Hydrogen in a hard sphere with an electric field and a magnetic field

In atomic units and without spin, H = ½(p + A)² − 1/r + 3z, with A = ½(−y, x, 0), in the continuum ball r < 2, with ψ = 0 at its wall. Enclose E, the lowest level with L_z = −1. Levels are counted within that sector.

Bounds are rounded outwards (lower ones and floors down, upper ones up). Gaps come from the printed numbers.

Split off U = 3z + 0.125(x² + y²), which is at least −6 in the ball. The rest, including ½L_z, separates, and local energies bound its first levels:
level | orbital | at least | with U = −6
1 | 2p | 1.076 | −4.924
2 | 3d | 2.827 | −3.173
3 | 4f | 4.842 | −1.158
4 | 3p | 5.769 | −0.231
5 | 5g | 7.146 | 1.146
6 | 4d | 8.814 | 2.814
7 | 6h | 9.745 | 3.745

Try f = r(2 − r)Y(1, −1), where Y(ℓ, m) are normalized spherical harmonics with Condon–Shortley signs.
  zY(1, −1) = r[(√5/5)Y(2, −1)], and ⟨r⟩ = 5/4.
  (x² + y²)Y(1, −1) = r²[(4/5)Y(1, −1) − (2√14/35)Y(3, −1)], and ⟨r²⟩ = 5/3.
With ⟨½p²⟩ = 21/8 and ⟨1/r⟩ = 7/8, E ≤ 2.625 − 0.875 − 0.5 + 1/6 ≤ 1.417, and the variance is 5.363. Temple's bound E ≥ ⟨H⟩ − variance/(ρ − ⟨H⟩) needs a floor ρ under level 2 but above ⟨H⟩, and −3.173 is too low.

To raise it, replace U by sU − 6(1 − s), so that every level rises with s. A floor ρ for one level then stays valid at larger s. There, each negative root of (H − ρ)v = μ(H − ρ)²v in a basis gives a floor ρ + 1/μ for one of the levels below (Lehmann). With 105 polynomials, and each s chosen beforehand from their Ritz values:
s | floor used | new floors, from level 1 | seconds, given the matrices
0.1 | 3.745 for level 7 | −4.325, −2.566, −0.547, 0.378, 1.759, 3.422 | 0.005
0.35 | 3.422 for level 6 | −2.949, −1.091, 0.966, 1.862, 3.288 | 0.005
0.55 | 3.288 for level 5 | −1.963, 0.041, 2.153, 3.011 | 0.004
0.65 | 3.011 for level 4 | −1.503, 0.590, 2.736 | 0.004
1 | 2.736 for level 3 | −0.035, 2.415 | 0.004
With ρ = 2.415 as the floor for level 2, the single function f gives E ≥ 1.4167 − 5.363/0.9983 ≥ −4.0. Four orthogonal functions, each normalized, do better:
function | row of H | row of H² | coefficient
r(2 − r)Y(1, −1) | 1.417, 1.732, 0, −0.049 | 7.370, 9.164, 5.510, 3.135 | 10
r²(2 − r)Y(2, −1) | 1.732, 3.395, 1.862, 2.047 | 9.164, 28.187, 52.670, 20.157 | −7
r²(2 − r)(r − 7/5)Y(2, −1) | 0, 1.862, 10.760, 0.741 | 5.510, 52.670, 230.435, 21.862 | 1
r³(2 − r)Y(3, −1) | −0.049, 2.047, 0.741, 5.841 | 3.135, 20.157, 21.862, 68.202 | 1
That mixture has ⟨H⟩ ≈ 27.952/151 ≈ 0.185, ⟨H²⟩ ≈ 330.886/151 ≈ 2.191 and variance 2.16, so −0.79 ≤ E ≤ 0.19.

Lehmann's lower bound is Temple's for the best mixture. Here it and Ritz's upper bound use polynomials in r, x, y and z that vanish at the wall, and Δ ≈ 2.45 is the distance to level 2.
degree | functions | Lehmann from 2.415 | Ritz | gap/Δ | seconds, given the matrices
2 | 1 | −4.0 | 1.5 | 2.2 | 0.003
3 | 3 | −0.40 | 0.37 | 0.31 | 0.004
4 | 6 | −0.07 | 0.06 | 0.053 | 0.003
5 | 10 | −0.039 | −0.021 | 0.0073 | 0.003
6 | 15 | −0.0355 | −0.0335 | 8.2e-4 | 0.005
8 | 28 | −0.034919 | −0.034893 | 1.1e-5 | 0.006
10 | 45 | −0.03489977 | −0.03489944 | 1.3e-7 | 0.006
The first floor, −3.173, is below E itself.

The best function has ⟨z⟩ ≈ −0.731 (f has 0) and ⟨x² + y²⟩ ≈ 0.954 (f has 1.33), and its largest weights are 0.5735 on Y(1, −1), 0.3473 on Y(2, −1), 0.0713 on Y(3, −1), 0.0074 on Y(4, −1) and 4.5e-4 on Y(5, −1) (uncertified).

Scaling the applied fields:
factor | steps in s | level 2's floor before | after | lower | upper
0.1 | 1 | 2.677 | 3.273 | 1.51304 | 1.51305
0.3 | 1 | 1.377 | 3.144 | 1.31116 | 1.31117
0.7 | 3 | −1.223 | 2.783 | 0.64281 | 0.64282
1 | 5 | −3.173 | 2.415 | −0.03490 | −0.03489
1.3 | 6 | −5.123 | 1.966 | −0.81923 | −0.81922